Temple and Schur bounds for V₄Cr as a four-armed star

Sites 1, 2, 4, 5 are V⁴⁺ (s = 1/2); site 3 is Cr³⁺ (s = 3/2). H = Σ J Sᵢ·Sⱼ over 4 bonds (model values, cm⁻¹):
J = 100 on 1–2
J = 90 on 1–4
J = 70 on 1–5
J = 11 on 1–3
Bound E(S), the lowest energy of total spin S, and find the ground state's spin.

Bounds are rounded outwards (lower ones down, upper ones up), and the squared elements w and the terms of Schur's sum are rounded up. Errors and differences come from the printed numbers.

With S(…) summing spins, H is H₀ = 90 S₁·S(2,4,5) plus V = 10 S₁·S₂ + 11 S₁·S₃ − 20 S₁·S₅. If S(2,5), S(2,4,5) and S(1,2,4,5) have spins a, b and c, H₀ has Kambe's levels ε = −45 b(b+1) + 45 c(c+1) − 33.75. Piece by piece,
  10 S₁·S(2,3) ≥ −10×(1/2)×(2 + 1) = −15
  S₁·S₃ ≥ −(1/2)×(3/2 + 1) = −1.25
  −20 S₁·S₅ ≥ −20×(1/2)×(1/2) = −5
Pairs in several pieces get their full J: 10 + 1 = 11 on 1–3. So V ≥ −15 − 1.25 − 5 = −21.25.

By Weyl, a sector's nth level is at least its nth ε − 21.25; ρ is this bound for n = 2. Its first Kambe state has ⟨H⟩ = η ≥ E, where each bond of V adds J × projection factors × the dot product of the groups it joins. V's squared elements w to other states follow from 6j symbols, and only nonzero ones are listed. Temple gives E ≥ η − Σw/(ρ − η) if η < ρ. The Schur complement gives E ≥ L if L < ρ and Σ w/(ε − 21.25 − L) ≤ η − L.

S = 5/2, 4 multiplets: (a, b, c) = (1, 3/2, 1) at ε = −112.5, (0, 1/2, 1) at 22.5, (1, 1/2, 1) at 22.5, (1, 3/2, 2) at 67.5.
  η = −112.5 + 10×(1/3)×(−5/4) + 11×(−1/4)×(3/2) − 20×(1/3)×(−5/4) = −2699/24, between −112.4584 and −112.4583, and ρ = 1.25.
  To (0, 1/2, 1) at 22.5: w = (10 + 20)²×1/6 = 150
  To (1, 1/2, 1) at 22.5: w = (10 − 20)²×1/18 < 5.5556
  To (1, 3/2, 2) at 67.5: w = 11²×63/64 < 119.11
  Temple: E ≥ −112.4584 − 274.6656/113.7083 ≥ −114.88.
  Schur: L = −114.55 works, as 150/115.8 + 5.5556/115.8 + 119.11/160.8 ≤ 1.2954 + 0.048 + 0.7408 = 2.0842 ≤ 2.0916.

S = 3/2, 6 multiplets: (a, b, c) = (1, 3/2, 1) at ε = −112.5, (0, 1/2, 0) at −67.5, (1, 1/2, 0) at −67.5, (0, 1/2, 1) at 22.5, …
  η = −112.5 + 10×(1/3)×(−5/4) + 11×(−1/4)×(−1) − 20×(1/3)×(−5/4) = −1267/12, between −105.584 and −105.583, and ρ = −88.75.
  To (0, 1/2, 1) at 22.5: w = (10 + 20)²×1/6 = 150
  To (1, 1/2, 1) at 22.5: w = (10 − 20)²×1/18 < 5.556
  To (1, 3/2, 2) at 67.5: w = 11²×3/4 = 90.75
  Temple: E ≥ −105.584 − 246.306/16.833 ≥ −120.22.
  Schur: L = −107.61 works, as 150/108.86 + 5.556/108.86 + 90.75/153.86 ≤ 1.378 + 0.052 + 0.59 = 2.02 ≤ 2.026.

S = 1/2, 4 multiplets: (a, b, c) = (1, 3/2, 1) at ε = −112.5, (0, 1/2, 1) at 22.5, (1, 1/2, 1) at 22.5, (1, 3/2, 2) at 67.5.
  η = −112.5 + 10×(1/3)×(−5/4) + 11×(−1/4)×(−5/2) − 20×(1/3)×(−5/4) = −2435/24, between −101.459 and −101.458, and ρ = 1.25.
  To (0, 1/2, 1) at 22.5: w = (10 + 20)²×1/6 = 150
  To (1, 1/2, 1) at 22.5: w = (10 − 20)²×1/18 < 5.556
  To (1, 3/2, 2) at 67.5: w = 11²×15/64 < 28.36
  Temple: E ≥ −101.459 − 183.916/102.708 ≥ −103.25.
  Schur: L = −103.14 works, as 150/104.39 + 5.556/104.39 + 28.36/149.39 ≤ 1.437 + 0.054 + 0.19 = 1.681 ≤ 1.681.

Diagonalization certifies −114.191 ≤ E(5/2) ≤ −114.190. Errors from that upper end, relative to η − E ≈ −112.4583 + 114.19 = 1.7317, with Schur and Ritz keeping the lowest Kambe states exactly:
  Weyl: ≥ −133.75 (1130%)
  Temple: ≥ −114.88 (40%)
  1 state: ≥ −114.55 (21%), ≤ −112.4583 (100%)
  3 states: ≥ −114.263 (4.2%), ≤ −113.52 (39%)
Second-order perturbation theory, −112.4583 − 150/135 − 5.5556/135 − 119.11/180 ≈ −114.272, is too low by 4.7% of η − E.

For other spins Weyl gives E(7/2) ≥ 46.25 from (1, 3/2, 2). So S = 5/2 is lowest, by between −107.61 + 114.19 = 6.58 and −105.583 + 114.191 = 8.608 cm⁻¹.